Bounds on the magnetization curve of the spin-1 Heisenberg antiferromagnet on a modulated triangular lattice, J = (3/4, 1/2, 1, 2/3)

Spins 1 sit on an infinite triangular lattice with a periodic pattern of couplings. Its 2D cell has three sites (A1, A2, B), and B(−1,1) is B shifted by (−1,1) cells. Each cell's nine bonds form four symmetry classes:
class 1, J₁ = 3/4: A1–A2 (making dimers)
class 2, J₂ = 1/2: A1–B(−1,1), A2–B(1,0) (making three-site paths)
class 3, J₃ = 1: A1–B, A1–B(0,1), A2–B, A2–B(0,1) (making one-dimensional strands)
class 4, J₄ = 2/3: A1–A2(−1,0), A1–A2(−1,1) (making chains)
H = Σ J Sᵢ·Sⱼ − h Σ Sᶻᵢ counts each bond once, with ħ = 1. Bound the ground-state energy per site e at every h ≥ 0, and the field h* at which all spins become polarized.

Decimal bounds and ranges are rounded outwards (lower ends down, upper ends up), the cone's coefficient of sin²θ up and its highest h down. Gaps and the trial energy's size come from the rounded bounds.

Let c₁, c₂, c₃, c₄ be the mean of ⟨S·S⟩ over each class, and m that of ⟨Sᶻ⟩, which by site letter is m = (2/3)m(A) + (1/3)m(B). Then e = (1/4)c₁ + (1/3)c₂ + (4/3)c₃ + (4/9)c₄ − hm. A piece with total spin T has Tᶻ ≤ T, so any rising line under its levels, plotted against T, is an operator inequality in Tᶻ. Averaged over the piece's symmetry copies, it holds for these means in any state. S₁, S₂, … are a piece's spins as listed, and a sum of spins shares its letter with its quantum number.

The bond A1–A2 has levels −2, −1, 1 at T = 0, 1, 2, so c₁ ≥ max[−2, 2m(A) − 2, 4m(A) − 3].
The bond A1–B(−1,1) likewise gives c₂ ≥ max[−2, m(A) + m(B) − 2, 2m(A) + 2m(B) − 3].
The bond A1–B likewise gives c₃ ≥ max[−2, m(A) + m(B) − 2, 2m(A) + 2m(B) − 3].
The bond A1–A2(−1,0) likewise gives c₄ ≥ max[−2, 2m(A) − 2, 4m(A) − 3].
(a) On the bow tie {A1, A2, B, A2(−1,0), B(−1,1)}, K = S₂+S₃, L = S₄+S₅, M = K+L and T = S₁+M give S₁·M + 2S₄·S₅ + 2S₂·S₃ = (1/2)T(T+1) − (1/2)M(M+1) + L(L+1) + K(K+1) − 9. Its lowest level for each T is −8, −8, −5, −2, 3, 8 at T = 0, 1, 2, 3, 4, 5, and Tᶻ averages to 3m(A) + 2m(B). So
  c₁ + c₂ + 5c₃ + c₄ ≥ max[−8, 9m(A) + 6m(B) − 11, 15m(A) + 10m(B) − 17].
(b) On the triangle {A1, B, A2(−1,0)}, T = S₁+S₂+S₃ gives S₁·S₂ + S₁·S₃ + S₂·S₃ = (1/2)T(T+1) − 3. Its lowest level for each T is −3, −2, 0, 3 at T = 0, 1, 2, 3, and Tᶻ averages to 2m(A) + m(B). So
  c₂ + c₃ + c₄ ≥ max[−3, 2m(A) + m(B) − 3, 4m(A) + 2m(B) − 4, 6m(A) + 3m(B) − 6].
(c) On the bow tie {B, A1, A2, A1(0,−1), A2(0,−1)}, K = S₂+S₃, L = S₄+S₅, M = K+L and T = S₁+M give 2S₁·M + S₄·S₅ + S₂·S₃ = T(T+1) − M(M+1) + (1/2)L(L+1) + (1/2)K(K+1) − 6. Its lowest level for each T is −7, −8, −8, −8, 0, 10 at T = 0, 1, 2, 3, 4, 5, and Tᶻ averages to 4m(A) + m(B). So
  2c₁ + 8c₃ ≥ max[−8, 32m(A) + 8m(B) − 32, 40m(A) + 10m(B) − 40].

Minimizing e under these, with c₁ ≤ 1, c₂ ≤ 1, c₃ ≤ 1, c₄ ≤ 1, |m(A)| ≤ 1 and |m(B)| ≤ 1, gives a broken line:
h | optimal c₁, c₂, c₃, c₄ | optimal m(A), m(B) | e ≥
0 to 1 | −2, −1/2, −1/2, −2 | −1/2, 1 | −20/9
1 to 19/9 | −2, 3/10, −1/2, −2 | 0, 4/5 | −88/45 − (4/15)h
19/9 to 26/9 | −4/3, 0, −2/3, −4/3 | 1/3, 1/3 | −49/27 − (1/3)h
26/9 to 34/9 | −1, 0, −3/4, −1 | 1/2, 1/8 | −61/36 − (3/8)h
34/9 to 5 | 3/11, −21/44, −47/44, 3/11 | 9/11, −3/11 | −46/33 − (5/11)h
5 to 283/39 | 3/11, 3/44, −23/44, 3/11 | 9/11, 3/11 | −16/33 − (7/11)h
283/39 to 100/13 | 5/13, 1/52, −21/52, 5/13 | 11/13, 4/13 | −31/117 − (2/3)h
100/13 to 1427/180 | 11/19, 15/76, −11/76, 11/19 | 17/19, 8/19 | 47/171 − (14/19)h
above 1427/180 | 1, 1, 1, 1 | 1, 1 | 85/36 − h
As e is concave in h, and its slope is at least −1, only the corners need proof, each by a positive combination of the inequalities. For example:
  h = 0: e = (1/9)c₄ + (1/3)(c₂ + c₃ + c₄) + (1/4)(c₁ + 4c₃) ≥ −2/9 − 1 − 1 = −20/9
  h = 34/9: e = (1/9)(c₄ − 4m(A)) + (4/27)(c₁ + c₂ + 5c₃ + c₄ − 9m(A) − 6m(B)) + (5/27)(c₂ + c₃ + c₄ − 4m(A) − 2m(B)) + (11/108)(c₁ + 4c₃) ≥ −1/3 − 44/27 − 20/27 − 11/27 = −28/9
  h = 1427/180: e = (1/9)(c₄ − 4m(A)) + (53/270)(c₁ + c₂ + 5c₃ + c₄ − 15m(A) − 10m(B)) + (37/270)(c₂ + c₃ + c₄ − 6m(A) − 3m(B)) + (29/540)(c₁ + 4c₃ − 20m(A) − 5m(B)) ≥ −1/3 − 901/270 − 37/45 − 29/27 = −167/30

Trial states give upper bounds. In the cone state the spins have azimuth 0° at A1, 80° at A2, 220° at B, advancing by 310° and 0° per cell along the axes, and one polar angle θ. So e ≤ −1.2636 sin²θ + (85/36) cos²θ − h cos θ, which is least at cos θ ≈ 0.1379 h, up to 1.
State 1 has B down and the rest up: c₁ = 1, c₂ = −1, c₃ = −1, c₄ = 1 and m = 1/3, so e ≤ −35/36 − (1/3)h.
State 2 has all spins up: c₁ = 1, c₂ = 1, c₃ = 1, c₄ = 1 and m = 1, so e ≤ 85/36 − h.

The pieces are added one at a time below. Gaps are relative to 1.263, the size of the trial energy at h = 0. The last column is what the inequalities allow once e is at most the trial energy, before that is rounded.
h | e ≥ from bonds | with (a) | with (b) | with (c) | e ≤ | gap | m over its saturated value
0 | −4.723 | −2.639 | −2.473 | −2.223 | −1.263 (cone) | 76% | ≤ 0.49
2 | −4.723 | −2.945 | −2.799 | −2.489 | −1.638 (state 1) | 67% | ≤ 0.66
4 | −4.723 | −3.445 | −3.389 | −3.213 | −2.367 (cone) | 67% | 0.04 to 0.82
6 | −5.362 | −4.439 | −4.389 | −4.304 | −3.746 (cone) | 44% | 0.31 to 0.95

Above h = 1427/180 the lower bound equals the polarized state's energy, so h* ≤ 1427/180. The cone is lower than that state up to h = 7.249. Small tilts εu, with u = −1, −1, 2 on A1, A2, B, do better. As Σ(uᵢ − uⱼ)² is 0, 18, 36 and 0 by class, they change a cell's energy by ε²/2 times hΣSᵢuᵢ² − ΣJSᵢSⱼ(uᵢ − uⱼ)² = 6h − 45, which is negative for h < 15/2. So 7.500 ≤ h* ≤ 7.928.